A wire network of nine cells at flux 2/5 per square

· · 1 1 · ·
2 2 3 4 5 6
7 8 9 9 · ·

Equal digits mark the unit squares of one cell, and thin wires follow the cells' outlines. With f = 2/5 flux quanta per square, bound the lowest eigenvalue λ of (−i d/ds − a)², where a is the vector potential along a wire and junctions are Kirchhoff. In a superconductor, λ sets the Little–Parks shift of Tc.

Bounds are rounded outwards (lower ones down, upper ones up). Percentages come from the printed bounds.

From the picture's lower left corner, the junctions are at A(2, 2), B(3, 2), C(4, 2), D(5, 2), E(0, 1), F(1, 1), G(2, 1), H(3, 1), I(4, 1), J(5, 1), K(1, 0), L(2, 0). A ring of length P whose flux is δ from an integer costs at least (2πδ/P)². Share out each wire's kinetic energy among rings:

cells enclosed | wires | P | flux | level | share | share×level ≥
2 | AE AG EF FG | 6 | 4/5 | π²/225 | 1/10 | 0.0043
4 | BC BH CI HI | 4 | 2/5 | π²/25 | 1/10 | 0.0394
5 | CD CI DJ IJ | 4 | 2/5 | π²/25 | 1/10 | 0.0394
6 | DJ DJ′ | 4 | 2/5 | π²/25 | 1/5 | 0.0789
7 | EF EK FK | 4 | 2/5 | π²/25 | 1/10 | 0.0394
8 | FG FK GL KL | 4 | 2/5 | π²/25 | 1/10 | 0.0394
1, 3, 4 | AC AG CI GH HI | 8 | 8/5 | π²/100 | 1/5 | 0.0197
1, 4, 5 | AB AC BH CD DJ HI IJ | 10 | 8/5 | 4π²/625 | 2/5 | 0.0252
2, 3, 7 | AB AE BH EK FG FK GH | 10 | 8/5 | 4π²/625 | 3/10 | 0.0189
2, 3, 8 | AB AE BH EF FK GH GL KL | 10 | 8/5 | 4π²/625 | 1/10 | 0.0063
2, 7, 8 | AE AG EK GL KL | 8 | 8/5 | π²/100 | 3/10 | 0.0296
3, 4, 9 | AB AG BC CI GL IL | 8 | 8/5 | π²/100 | 1/5 | 0.0197
4, 5, 9 | BC BH CD DJ GH GL IJ IL | 10 | 8/5 | 4π²/625 | 1/10 | 0.0063
7, 8, 9 | EF EK FG GH HI IL KL | 10 | 8/5 | 4π²/625 | 3/10 | 0.0189
1, 3, 4, 9 | AC AG CI GL IL | 10 | 12/5 | 4π²/625 | 1/5 | 0.0126
1, 2, 3, 4, 8, 9 | AC AE CI EF FK IL KL | 14 | 18/5 | 4π²/1225 | 1/5 | 0.0064

No wire's shares may exceed 1 in all, and each wire collects share×level from every ring through it. The phase θ is for later.

wire | cells beside it | ℓ | θ = 2πf∫x dy | share used | cost per probability
AB | 1, 3 | 1 | 0 | 1 | 0.0252 + 0.0189 + 0.0063 + 0.0197 = 0.0701
AC | 1 | 4 | −8π/5 | 1 | 0.0197 + 0.0252 + 0.0126 + 0.0064 = 0.0639
AE | 2 | 3 | 0 | 1 | 0.0043 + 0.0189 + 0.0063 + 0.0296 + 0.0064 = 0.0655
AG | 2, 3 | 1 | −8π/5 | 1 | 0.0043 + 0.0197 + 0.0296 + 0.0197 + 0.0126 = 0.0859
BC | 1, 4 | 1 | 0 | 2/5 | 0.0394 + 0.0197 + 0.0063 = 0.0654
BH | 3, 4 | 1 | −12π/5 | 1 | 0.0394 + 0.0252 + 0.0189 + 0.0063 + 0.0063 = 0.0961
CD | 5 | 1 | 0 | 3/5 | 0.0394 + 0.0252 + 0.0063 = 0.0709
CI | 4, 5 | 1 | −16π/5 | 1 | 0.0394 + 0.0394 + 0.0197 + 0.0197 + 0.0126 + 0.0064 = 0.1372
DJ | 5, 6 | 1 | −4π | 4/5 | 0.0394 + 0.0789 + 0.0252 + 0.0063 = 0.1498
DJ′ | 6 | 3 | −24π/5 | 1/5 | 0.0789
EF | 2, 7 | 1 | 0 | 4/5 | 0.0043 + 0.0394 + 0.0063 + 0.0189 + 0.0064 = 0.0753
EK | 7 | 2 | 0 | 1 | 0.0394 + 0.0189 + 0.0296 + 0.0189 = 0.1068
FG | 2, 8 | 1 | 0 | 4/5 | 0.0043 + 0.0394 + 0.0189 + 0.0189 = 0.0815
FK | 7, 8 | 1 | −4π/5 | 4/5 | 0.0394 + 0.0394 + 0.0189 + 0.0063 + 0.0064 = 0.1104
GH | 3, 9 | 1 | 0 | 1 | 0.0197 + 0.0189 + 0.0063 + 0.0063 + 0.0189 = 0.0701
GL | 8, 9 | 1 | −8π/5 | 1 | 0.0394 + 0.0063 + 0.0296 + 0.0197 + 0.0063 + 0.0126 = 0.1139
HI | 4, 9 | 1 | 0 | 1 | 0.0394 + 0.0197 + 0.0252 + 0.0189 = 0.1032
IJ | 5 | 1 | 0 | 3/5 | 0.0394 + 0.0252 + 0.0063 = 0.0709
IL | 9 | 3 | −16π/5 | 1 | 0.0197 + 0.0063 + 0.0189 + 0.0126 + 0.0064 = 0.0639
KL | 8 | 1 | 0 | 1 | 0.0394 + 0.0063 + 0.0296 + 0.0189 + 0.0064 = 0.1006

The cheapest wire bounds the whole, so λ ≥ 0.0639, set by AC and IL. From above, London's trial state has constant modulus. If its phase winds (1, 1, 0, 0, 1, 0, 1, 0, 1) times around the cells, its loop currents 2πj obey Kirchhoff's equations, with lengths as resistances and winding − flux as the source:

6j₁ − j₃ − j₄ = 1 − 4/5
6j₂ − j₃ − j₇ − j₈ = 1 − 4/5
−j₁ − j₂ + 4j₃ − j₄ − j₉ = −2/5
−j₁ − j₃ + 4j₄ − j₅ − j₉ = −2/5
−j₄ + 4j₅ − j₆ = 1 − 2/5
−j₅ + 4j₆ = −2/5
−j₂ + 4j₇ − j₈ = 1 − 2/5
−j₂ − j₇ + 4j₈ − j₉ = −2/5
−j₃ − j₄ − j₈ + 6j₉ = 1 − 4/5

Thus j ≈ (−0.0066, 0.0250, −0.1277, −0.1120, 0.1035, −0.0741, 0.1405, −0.0629, −0.0171), and Σj×(right side) ≈ 0.2973. Times 4π², over the total length 30, this gives λ ≤ 0.3913. The windings (1, 1, 0, 0, 1, 0, 0, 1, 1) give the next-lowest value, 0.3932.

Solving on each wire gives an exact count. The levels below k² number Σ⌊kℓ/π⌋ plus the negative pivots of the Hermitian matrix with diagonal Σ cot kℓ and off-diagonals −Σexp(iθ)/sin kℓ.

Here every kℓ is below π, so only the pivots count.

k | pivots, A to L | count
0.4878 | 3.48, 4.35, 3.57, 2.60, 2.15, 3.54, 2.63, 2.29, 2.26, 2.30, 1.14, 0.029 | 0
0.4879 | 3.48, 4.34, 3.57, 2.60, 2.15, 3.54, 2.62, 2.28, 2.25, 2.30, 1.11, −0.028 | 1

The count gives 0.237948 ≤ λ ≤ 0.238047. The rings reach 27% of that upper bound, and London's exceeds it by 64%.

The three methods at this and other fields:

flux f | rings' bound, best shares | λ | London's bound | windings
1/12 | 0.0412 | 0.0785 to 0.0786 | 0.0834 | (0, 0, 0, 0, 0, 0, 0, 0, 0)
1/6 | 0.0973 | 0.186 to 0.187 | 0.245 | (0, 0, 0, 0, 0, 0, 0, 0, 1)
1/4 | 0.136 | 0.231 to 0.232 | 0.252 | (1, 1, 0, 0, 0, 0, 0, 0, 1)
1/3 | 0.0926 | 0.231 to 0.232 | 0.324 | (1, 1, 0, 0, 1, 0, 0, 0, 1)
2/5 | 0.0657 | 0.237948 to 0.238047 | 0.392 | (1, 1, 0, 0, 1, 0, 1, 0, 1)
5/12 | 0.0685 | 0.234 to 0.235 | 0.395 | (1, 1, 0, 0, 1, 0, 0, 1, 1)
1/2 | 0.116 | 0.204 to 0.205 | 0.378 | (1, 1, 0, 1, 0, 1, 0, 1, 1)